A sum of squares for the Majorana–Hubbard model on a graph of six sites and six bonds

The γᵢ are Hermitian, with γᵢγⱼ + γⱼγᵢ = 2δᵢⱼ, and act on 8 states, of both fermion parities. A string is a Hermitian product such as iγ₁γ₂, and squares to 1. Enclose the lowest eigenvalue E₀ of
  (a) H = −2iγ₁γ₂ − 2iγ₂γ₃ − 2iγ₂γ₄ − 2iγ₂γ₅ + iγ₄γ₆ + iγ₅γ₆ − 2γ₂γ₄γ₅γ₆
  (b) H = −iγ₁γ₂ − iγ₂γ₃ − iγ₂γ₄ − iγ₂γ₅ + 2iγ₄γ₆ + 2iγ₅γ₆ + 3γ₂γ₄γ₅γ₆
  (c) H = iγ₁γ₂ + iγ₂γ₃ + iγ₂γ₄ + iγ₂γ₅ + iγ₄γ₆ + iγ₅γ₆ − 2γ₂γ₄γ₅γ₆

Bounds are rounded outwards (lower ones down, upper ones up). Unless stated otherwise, percentages come from the rounded numbers as printed.

(a) Giving each term its own lowest eigenvalue, E₀ ≥ −12. The aim is to write the energy as a constant plus squares A†A, whose means cannot be negative. Take
  A₁ = 3 − 9iγ₂γ₅ + 3iγ₄γ₆ − γ₂γ₄γ₅γ₆ + 4γ₁γ₅ − 4γ₃γ₅ − 4γ₄γ₅
    A₁†A₁ = 148 − 60iγ₂γ₅ + 36iγ₄γ₆ − 60γ₂γ₄γ₅γ₆ − 72iγ₁γ₂ − 72iγ₂γ₃ − 72iγ₂γ₄ − 24iγ₅γ₆ + 8γ₁γ₂γ₄γ₆ + 8γ₂γ₃γ₄γ₆
  A₂ = 9iγ₂γ₄ + 3iγ₄γ₆ − 10γ₂γ₄γ₅γ₆ − 2γ₁γ₅ + 2γ₃γ₅
    A₂†A₂ = 198 + 180iγ₅γ₆ − 60iγ₂γ₅ − 40γ₁γ₂γ₄γ₆ − 40γ₂γ₃γ₄γ₆
Let W = 5A₁†A₁ + A₂†A₂, and compare it with the energy term by term:
operator | coefficient in W | in 180H
iγ₁γ₂ | 5·(−72) = −360 | −360
iγ₂γ₃ | 5·(−72) = −360 | −360
iγ₂γ₄ | 5·(−72) = −360 | −360
iγ₂γ₅ | 5·(−60) − 60 = −360 | −360
iγ₄γ₆ | 5·36 = 180 | 180
iγ₅γ₆ | 5·(−24) + 180 = 60 | 180
γ₂γ₄γ₅γ₆ | 5·(−60) = −300 | −360
γ₁γ₂γ₄γ₆ | 5·8 − 40 = 0 | 0
γ₂γ₃γ₄γ₆ | 5·8 − 40 = 0 | 0
1 | 5·148 + 198 = 938 | 0
So 180H = W − 938 + 120iγ₅γ₆ − 60γ₂γ₄γ₅γ₆. As ⟨W⟩ ≥ 0 and no string's mean exceeds 1 in size, E₀ ≥ (−938 − 120 − 60)/180 = −559/90 ≥ −6.2112.

For an upper bound, start from the uniform mixture with iγ₂γ₄ = 1, iγ₅γ₆ = −1. With c = cos θ and s = sin θ, U = exp(iθG/2) has U†PU = cP + i·sPG if P anticommutes with G. Apply U in turn for
  G = iγ₁γ₄, c₁ = 15/17, s₁ = 8/17
  G = iγ₃γ₄, c₂ = 15/17, s₂ = −8/17
  G = iγ₂γ₆, c₃ = 24/25, s₃ = −7/25
Only products of the fixed strings have nonzero means in the starting state, so ⟨iγ₁γ₂⟩ = s₁c₃ = 192/425, ⟨iγ₂γ₃⟩ = −c₁s₂c₃ = 576/1445, ⟨iγ₂γ₄⟩ = c₁c₂c₃ = 216/289, ⟨iγ₂γ₅⟩ = −s₃ = 7/25, ⟨iγ₄γ₆⟩ = −c₁c₂s₃ = 63/289, ⟨iγ₅γ₆⟩ = −c₃ = −24/25, ⟨γ₂γ₄γ₅γ₆⟩ = c₁c₂ = 225/289. This gives ⟨H⟩ = −2·(192/425) − 2·(576/1445) − 2·(216/289) − 2·(7/25) + 63/289 − 24/25 − 2·(225/289) = −8749/1445 ≤ −6.0546.

Hence −6.2112 ≤ E₀ ≤ −6.0546, a gap of 2.6% of the trial energy's depth below the spectrum's mean (at 0). Numerically (uncertified) E₀ ≈ −6.0800, so the lower bound has 84% of the slack. Of the unrounded lower bound's slack in the ground state, in shares rounded to add up, the squares in turn hold 9%, 13%, and the leftover terms 78%.

(b) Term by term, E₀ ≥ −11. Take
  A₁ = 12γ₂ + 3iγ₁ − 3iγ₃ − 2iγ₄ − 2iγ₅ + γ₂γ₄γ₅ + 9γ₄γ₅γ₆
    A₁†A₁ = 252 − 72iγ₁γ₂ − 72iγ₂γ₃ − 44iγ₂γ₄ − 52iγ₂γ₅ + 216γ₂γ₄γ₅γ₆ + 36iγ₅γ₆ − 36iγ₄γ₆
  A₂ = 5γ₄ + 3γ₅ + iγ₂ + 6iγ₆
    A₂†A₂ = 71 − 10iγ₂γ₄ + 60iγ₄γ₆ − 6iγ₂γ₅ + 36iγ₅γ₆
Let W = A₁†A₁ + 3A₂†A₂:
operator | in W | in 72H
iγ₁γ₂ | −72 | −72
iγ₂γ₃ | −72 | −72
iγ₂γ₄ | −44 + 3·(−10) = −74 | −72
iγ₂γ₅ | −52 + 3·(−6) = −70 | −72
iγ₄γ₆ | −36 + 3·60 = 144 | 144
iγ₅γ₆ | 36 + 3·36 = 144 | 144
γ₂γ₄γ₅γ₆ | 216 | 216
1 | 252 + 3·71 = 465 | 0
So 72H = W − 465 + 2iγ₂γ₄ − 2iγ₂γ₅. Thus E₀ ≥ (−465 − 2 − 2)/72 = −469/72 ≥ −6.5139.

For an upper bound, start from the uniform mixture with iγ₂γ₅ = 1, iγ₄γ₆ = −1. Apply U in turn for
  G = iγ₂γ₆, c₁ = 24/25, s₁ = 7/25
  G = γ₃γ₄γ₅γ₆, c₂ = 24/25, s₂ = 7/25
  G = γ₁γ₄γ₅γ₆, c₃ = 24/25, s₃ = −7/25
Then ⟨iγ₁γ₂⟩ = −c₂s₃ = 168/625, ⟨iγ₂γ₃⟩ = s₂ = 7/25, ⟨iγ₂γ₄⟩ = −s₁c₂c₃ = −4032/15625, ⟨iγ₂γ₅⟩ = c₁c₂c₃ = 13824/15625, ⟨iγ₄γ₆⟩ = −c₁ = −24/25, ⟨iγ₅γ₆⟩ = −s₁ = −7/25, ⟨γ₂γ₄γ₅γ₆⟩ = −c₂c₃ = −576/625. This gives ⟨H⟩ = −168/625 − 7/25 + 4032/15625 − 13824/15625 + 2·(−24/25) + 2·(−7/25) + 3·(−576/625) ≤ −6.4202.

Hence −6.5139 ≤ E₀ ≤ −6.4202, a gap of 1.5% of the trial energy's depth below the spectrum's mean (at 0). Numerically E₀ ≈ −6.4491, so the lower bound has 69% of the slack. The squares hold 57%, 7%, and the leftover terms 36%.

(c) Term by term, E₀ ≥ −8. Take
  A₁ = 6γ₂ − 2iγ₁ + 2iγ₃ + 3iγ₄ − 3iγ₅ + 2γ₂γ₄γ₅ − 8γ₄γ₅γ₆
    A₁†A₁ = 130 + 24iγ₁γ₂ + 24iγ₂γ₃ + 48iγ₂γ₄ − 24iγ₂γ₅ − 96γ₂γ₄γ₅γ₆ + 48iγ₅γ₆ + 48iγ₄γ₆
  A₂ = 3γ₂ − iγ₁ + iγ₃ + 3iγ₅
    A₂†A₂ = 20 + 6iγ₁γ₂ + 6iγ₂γ₃ + 18iγ₂γ₅
Let W = A₁†A₁ + 4A₂†A₂:
operator | in W | in 48H
iγ₁γ₂ | 24 + 4·6 = 48 | 48
iγ₂γ₃ | 24 + 4·6 = 48 | 48
iγ₂γ₄ | 48 | 48
iγ₂γ₅ | −24 + 4·18 = 48 | 48
iγ₄γ₆ | 48 | 48
iγ₅γ₆ | 48 | 48
γ₂γ₄γ₅γ₆ | −96 | −96
1 | 130 + 4·20 = 210 | 0
So 48H = W − 210. As ⟨W⟩ ≥ 0, E₀ ≥ −35/8 = −4.375.

For an upper bound, start from the uniform mixture with iγ₂γ₅ = iγ₄γ₆ = −1. Apply U in turn for
  G = γ₁γ₄γ₅γ₆, c₁ = 24/25, s₁ = −7/25
  G = γ₃γ₄γ₅γ₆, c₂ = 24/25, s₂ = 7/25
Then ⟨iγ₁γ₂⟩ = s₁ = −7/25, ⟨iγ₂γ₃⟩ = −c₁s₂ = −168/625, ⟨iγ₂γ₄⟩ = ⟨iγ₅γ₆⟩ = 0, ⟨iγ₂γ₅⟩ = −c₁c₂ = −576/625, ⟨iγ₄γ₆⟩ = −1, ⟨γ₂γ₄γ₅γ₆⟩ = c₁c₂ = 576/625. This gives ⟨H⟩ = −7/25 − 168/625 − 576/625 − 1 − 2·(576/625) = −4.3136.

Hence −4.375 ≤ E₀ ≤ −4.3136, a gap of 1.4% of the trial energy's depth below the spectrum's mean (at 0). Numerically E₀ ≈ −4.3525, so the upper bound has 63% of the slack. The squares hold 53%, 47%.